Error bounds on the quadrupole moment Θ_zz of XeO₃

XeO₃ has three equal bonds from Xe, spaced evenly about the z axis at the polar angle ∠OXez, one of them in the yz plane. It has Xe–O = 1.77 Å and ∠OXez = 68°. Ĥ is the Coulomb Hamiltonian of 8 electrons (42 more are frozen) in 7 orbitals: 8e⁴ 1a₂² 8a₁² of Hartree–Fock (RHF) in def2-TZVP (whose core potential replaces a further 28 electrons, not counted in the labels), and the span of their 3 most occupied MP2 natural virtuals. Its rounded integrals define a finite-basis problem, not the continuum one. Energies are in mEh, with totals counted from E(RHF) = −552.472 Eh. The Fock levels are 8e −526, 1a₂ −522, 8a₁ −485, 9a₁ 228 and 9e 255. Percentages are uncertified weights of vectors in excitations i → a of the RHF determinant (only the largest are listed).

ψ is the lowest of 254 ¹A′ states (in Cs), and A is the quadrupole moment Θ_zz, ½Σq(3z² − r²) over all charges q, about the centre of nuclear charge (in ea₀²). Operators are projected on these states. Enclose ⟨A⟩ in ψ from the means E, a and standard deviations σ, Δ of Ĥ, A in trial states φ: configuration interaction truncated by excitation rank. A sharp floor under the second level may be used. Bounds are rounded outwards. Widths are taken from the printed bounds; other table entries, intermediate steps and diagnostics use unrounded values.

As an exception, ratios quoted in the text come from the printed numbers. Bounds on sin θ and the margin after ± are rounded up, and the worst-case cos θ down.

The one-electron matrix of A has the rounded eigenvalues 0.99, 2.24, 2.67 (×2), 4.39, 4.47 (×2), and the nuclei and frozen electrons add −23.41. Filling the unrounded ones from either end with 4 pairs gives A₋ = −6.3 ≤ A ≤ A₊ = 8.6. Shell by shell, RHF gives −23.407 (nuclei and frozen electrons) + 4×4.464 (8e) + 2×4.393 (1a₂) + 2×1.181 (8a₁) ≈ 5.60. The determinant's Δ² = 2×0.445² (8a₁ → 9a₁) + 4×0.0522² (8e → 9e) ≈ 0.638², and its σ² = 255² is 23% 8e 1a₂ → 9a₁ 9e, 13% 8e² → 9a₁ 9e and 13% 8e² → 9a₁². The second ¹A′ level (94% 8a₁ → 9a₁), rounded down, is β = 333. A verified Cholesky factorization of Ĥ − β plus a rank-one term proves that only ψ lies below it (this step needs the whole matrix, and is not timed below).

Write ψ = φ cos θ + χ sin θ, with χ ⊥ φ. Any admixture of levels above β adds to the spread of φ's energy, so (Temple, Eckart) tan θ ≤ σ/(β − E), which for CISD is 62.25/(333 + 54.7): at worst, sin θ = 0.1586 and cos θ = 0.9873. If B ⪰ 0 has mean b in φ, Cauchy–Schwarz gives ⟨B⟩ ≥ ⟨ψ|B|φ⟩²/b ≥ (b cos θ − Δ sin θ)²/b for a positive bracket (Weinhold). Here a = 5.52 and Δ = 1.013. For B = A + 6.3 the bracket is 11.82×0.9873 − 1.013×0.1586 = 11.51, so ⟨A⟩ ≥ −6.3 + 11.51²/11.82 ≈ 4.9. For B = 8.6 − A the bracket is 3.08×0.9873 − 1.013×0.1586 = 2.88, so ⟨A⟩ ≤ 8.6 − 2.88²/3.08 ≈ 6.0. Without Δ, the bound a ± (A₊ − A₋) sin θ = 5.52 ± 2.37 is 4.3 times as wide.

The same steps for each trial state, with the milliseconds taken to find it, give:
φ | dimension | ms | E | σ | a | Δ | sin θ ≤ | lower | upper
RHF | 1 | <0.1 | 0.0 | 255 | 5.60 | 0.638 | 0.609 | 0.5 | 7.3
CISD | 49 | 0.2 | −54.7 | 62.3 | 5.52 | 1.01 | 0.159 | 4.9 | 6.0
CISDT | 131 | 0.5 | −55.1 | 55.7 | 5.52 | 1.02 | 0.143 | 4.99 | 5.87
CISDTQ | 218 | 1 | −56.6 | 6.69 | 5.511 | 1.05 | 0.0172 | 5.471 | 5.548
CISDTQ5 | 248 | 2 | −56.6 | 4.10 | 5.511 | 1.05 | 0.0106 | 5.487 | 5.534

The RHF value, 5.5954, is first excluded by CISDTQ, and CISDTQ5 proves that correlation in this space lowers ⟨A⟩ by 0.061 to 0.109 ea₀². ⟨A⟩ is positive, as RHF is the first to prove. The width at CISDTQ5 is 56% of 0.0845, the distance from RHF's 5.5954 to the uncertified true 5.5109.

Diagonalization (uncertified) gives E₀ = −56.57 and ⟨A⟩ = 5.5109, and locates the slack. For some of the trial states, the table compares the bound on sin θ that an exact E₀ would allow with the true value, and then shows what the error χ is made of and how much it changes ⟨A⟩:
φ | E − E₀ | Eckart's √((E − E₀)/(β − E₀)) | true sin θ | χ | unsigned cosine of χ and (A − a)φ | linear term, sin 2θ ⟨χ, Aφ⟩ | ⟨A⟩ − a
CISD | 1.9 | 0.070 | 0.031 | 74% quadruples | 0.11 | −0.0070 | −0.012
CISDT | 1.5 | 0.063 | 0.028 | 92% quadruples | 0.052 | −0.0030 | −0.0073
CISDTQ | 0.015 | 0.0063 | 0.0023 | 63% 5-fold excitations | 0.050 | −0.00024 | −0.00028
CISDTQ5 | 0.0056 | 0.0038 | 0.0014 | 98% 6-fold excitations | 0.014 | −3.9×10⁻⁵ | −5.5×10⁻⁵

At CISDT, the bound on sin θ is 5.1 times the truth: it allows for an error only 390 above E₀, while the root-mean-square excitation is 1980. For CISDT, (A − a)φ is 55% doubles and χ mainly quadruples, and taking the two as parallel overstates the linear term 19-fold.

With CISDTQ5's sin θ ≤ 0.0106, other observables are bounded too:
observable | range | RHF | a | Δ | lower | upper
occupation of 9a₁, the number of electrons in that orbital | [0, 2] | 0 | 0.0409 | 0.234 | 0.0361 | 0.0461
spatial extent, Σr² over the 8 active electrons, about the centre of nuclear charge (in a₀²) | [76, 96.5] | 95.831 | 95.708 | 1.86 | 95.666 | 95.747

Varying Xe–O, with new orbitals, CISDTQ5 gives:
Xe–O | β − E | σ | sin θ ≤ | range | a | Δ | lower | upper
1.50 Å | 609 | 1.77 | 0.00290 | [−7, 8.8] | 4.3847 | 0.715 | 4.3804 | 4.3889
1.77 Å | 390 | 4.10 | 0.0106 | [−6.3, 8.6] | 5.511 | 1.05 | 5.487 | 5.534
2.10 Å | 290 | 2.43 | 0.00838 | [−5.7, 11.8] | 4.090 | 2.25 | 4.051 | 4.129
2.40 Å | 356 | 1.12 | 0.00315 | [−15.7, 13.9] | 1.858 | 3.35 | 1.836 | 1.880

So ⟨A⟩ is higher at 1.77 Å than at any other value shown.